Ising model on the square-kagome lattice, with J₁, J₂, J₃ and J₄

The infinite square-kagome lattice has sites (−1,−1), (1,−1), (−1,1), (1,1) of type A and (3,0), (0,3) of type B, repeated with periods (6,0) and (0,6), with metric R² = x² + y². Each site has a spin σ = ±1, and H = Σ J σᵢσⱼ, counting each pair once, with couplings labelled by symmetry class.

class | R² | example | pairs per site
1 | 4 | (−1,1) to (1,1), A–A | 2/3
2 | 5 | (1,1) to (3,0), A–B | 4/3
3 | 8 | (−1,−1) to (1,1), A–A | 1/3
4 | 16 | (1,1) to (5,1), A–A | 2/3

Bound the ground-state energy per site, E₀, for (J₁, J₂, J₃, J₄) = (5, 4, 3, 1), (3, −3, 2, 1), (3, 1, 1, −1), (−6, −4, 1, 5) and (6, 5, 3, −1).

With spatial averages C = ⟨σᵢσⱼ⟩, the energy per site is E = (2/3)J₁C₁ + (4/3)J₂C₂ + (1/3)J₃C₃ + (2/3)J₄C₄. An inequality that holds in every state of a small cluster can be averaged over all the cluster's symmetry images. That makes it a linear constraint on these moments in any configuration, periodic or not. Below, a, b, c, … are the values on a cluster's sites, in order, and brackets give the classes of their pairs. Each step adds a constraint that the last optimum violates, and minimizes E again. The steps were picked from a wider search, with the final certificate known.

For (5, 4, 3, 1), E = (10/3)C₁ + (16/3)C₂ + C₃ + (2/3)C₄. Term by term, E ≥ −31/3 at the moments (C₁, C₂, C₃, C₄) = (−1, −1, −1, −1).
On the triangle a (1,−1), b (3,0), c (1,1) [ac in class 1; ab, bc in 2], ⟨(a+b+c)²⟩ = 3 + 2C₁ + 4C₂ ≥ 1, as the sum is odd, so L₁ = 1 + C₁ + 2C₂ ≥ 0. It was −2 at the last optimum; now linear programming gives E ≥ −5 at (−1, 0, −1, −1).
On the right triangle a (1,−1), b (−1,1), c (1,1) [ac, bc in 1; ab in 3], (a+b+c)² ≥ 1 gives L₂ = 1 + 2C₁ + C₃ ≥ 0. It was −2; now E ≥ −13/3 at (0, −1/2, −1, −1).
On (3,0), (1,1), (5,1) [ab, ac in 2; bc in 4], (a+b+c)² ≥ 1 gives L₃ = 1 + 2C₂ + C₄ ≥ 0. It was −1; now E ≥ −11/3 at (0, −1/2, −1, 0).
The certificate is E + 11/3 = 2L₁ + (2/3)L₂ + (2/3)L₃ + (1/3)(1 + C₃), in which no term is negative. From above, a search of periodic cells suggests σ = −1 only where 3x − y ≡ 2, 3, 4 mod 12 (12-site cell). Per cell 4 of 8, 12 of 16, 4 of 4 and 4 of 8 pairs are antiparallel, which matches the optimum, so E₀ = −11/3.
Relative to the ordering energy (a uniformly random configuration’s energy minus this one’s), 11/3, the gap went 182%, 36%, 18%, 0, and dropping one constraint reopens it to 91% (L₁), 36% (L₂) or 18% (L₃). For general couplings the multipliers are (2J₂ − 2J₄)/3 on L₁, (J₁ − J₂ + J₄)/3 on L₂, 2J₄/3 on L₃ and (J₂ + J₃ − J₁ − J₄)/3 on (1 + C₃). Varying J₃ alone, the proof holds for J₃ ≥ 2. Below 2 the structure is beaten by σ = +1 only where x − y ≡ 1, 2 mod 3 (6-site cell), with moments (−1, 0, 1, −1).

For (3, −3, 2, 1), E = 2C₁ − 4C₂ + (2/3)C₃ + (2/3)C₄. With L₁ to L₃, E ≥ −6 at (−1, 1, 1, −1).
On the sites of L₁, (a−b+c)² ≥ 1 gives L₄ = 1 + C₁ − 2C₂ ≥ 0. It was −2; now E ≥ −10/3 at (0, 1/2, −1, −1).
On the sites of L₃, (b+c−a)² ≥ 1 gives L₅ = 1 − 2C₂ + C₄ ≥ 0. It was −1; now E ≥ −8/3 at (0, 1/2, −1, 0).
The certificate is E + 8/3 = (1/3)L₂ + (4/3)L₄ + (2/3)L₅ + (1/3)(1 + C₃). Take σ = −1 only at (0,−3), (1,−1), (3,0), (1,1), (5,1), (1,7), with periods (6,6), (6,−6) (12-site cell). Per cell 4 of 8, 4 of 16, 4 of 4 and 4 of 8 pairs are antiparallel, which matches the optimum, so E₀ = −8/3.
Relative to the ordering energy, 8/3, the gap went 125%, 25%, 0, and dropping one constraint reopens it to 25% (L₂), 75% (L₄) or 25% (L₅). The simpler choice of σ = +1 only where x − y ≡ 1, 2 mod 3 (6-site cell) has moments (−1, 0, 1, −1), so the certificate's nonzero term is 1 + C₃ = 2, and it lies (1/3)·2 = 2/3 above the lower bound.

For (3, 1, 1, −1), E = 2C₁ + (4/3)C₂ + (1/3)C₃ − (2/3)C₄. With L₁ to L₅, E ≥ −7/3 at (−1, 0, 1, 1).
The certificate is E + 7/3 = (2/3)L₁ + (1/3)L₂ + (2/3)(1 + C₁) + (2/3)(1 − C₄). Take σ = −1 only where x + y ≡ 0 mod 4 (12-site cell). Per cell 8 of 8, 8 of 16, 0 of 4 and 0 of 8 pairs are antiparallel, which matches the optimum, so E₀ = −7/3.
Relative to the ordering energy, 7/3, dropping one constraint reopens the gap to 57% (L₁) or 29% (L₂). In this structure (0,3), (0,9), (3,0) and (3,6) and their periodic copies can each change at no cost, and no two share a term, so the residual entropy is at least (1/3) ln 2 per site.

For (−6, −4, 1, 5), E = −4C₁ − (16/3)C₂ + (1/3)C₃ + (10/3)C₄. With L₁ to L₅, E ≥ −23/3 at (1, 0, −1, −1).
On the sites of L₂, (a+b−c)² ≥ 1 gives L₆ = 1 − 2C₁ + C₃ ≥ 0. It was −2; now E ≥ −7 at (1, 0, 1, −1).
The certificate is E + 7 = (8/3)L₅ + (1/3)L₆ + (10/3)(1 − C₁) + (2/3)(1 + C₄). Take σ = +1 only where x + y ≡ 0, 2, 10 mod 12 (12-site cell). Per cell 0 of 8, 8 of 16, 0 of 4 and 8 of 8 pairs are antiparallel, which matches the optimum, so E₀ = −7.
Relative to the ordering energy, 7, the gap went 9.5%, 0, and dropping one constraint reopens it to 76% (L₅) or 9.5% (L₆). In this structure (0,3), (0,9), (3,0) and (3,6) and their periodic copies can each change at no cost, and no two share a term, so the residual entropy is at least (1/3) ln 2 per site.

For (6, 5, 3, −1), E = 4C₁ + (20/3)C₂ + C₃ − (2/3)C₄. With L₁ to L₆, E ≥ −5 at (0, −1/2, −1, 1).
The certificate is E + 5 = (10/3)L₁ + (1/3)L₂ + (2/3)(1 + C₃) + (2/3)(1 − C₄). Take σ = −1 only where y ≡ 0, 3 mod 4 (12-site cell). Per cell 4 of 8, 12 of 16, 4 of 4 and 0 of 8 pairs are antiparallel, which matches the optimum, so E₀ = −5.
Relative to the ordering energy, 5, dropping one constraint reopens the gap to 107% (L₁) or 13% (L₂). As C₂ = −1/2 + (1/2)L₁ − (1/4)L₂ + (1/4)(1 + C₃), any configuration within ε of E₀ has −1/2 − (3/4)ε ≤ C₂ ≤ −1/2 + (3/8)ε.

The searches whose results were kept took 0.3 s.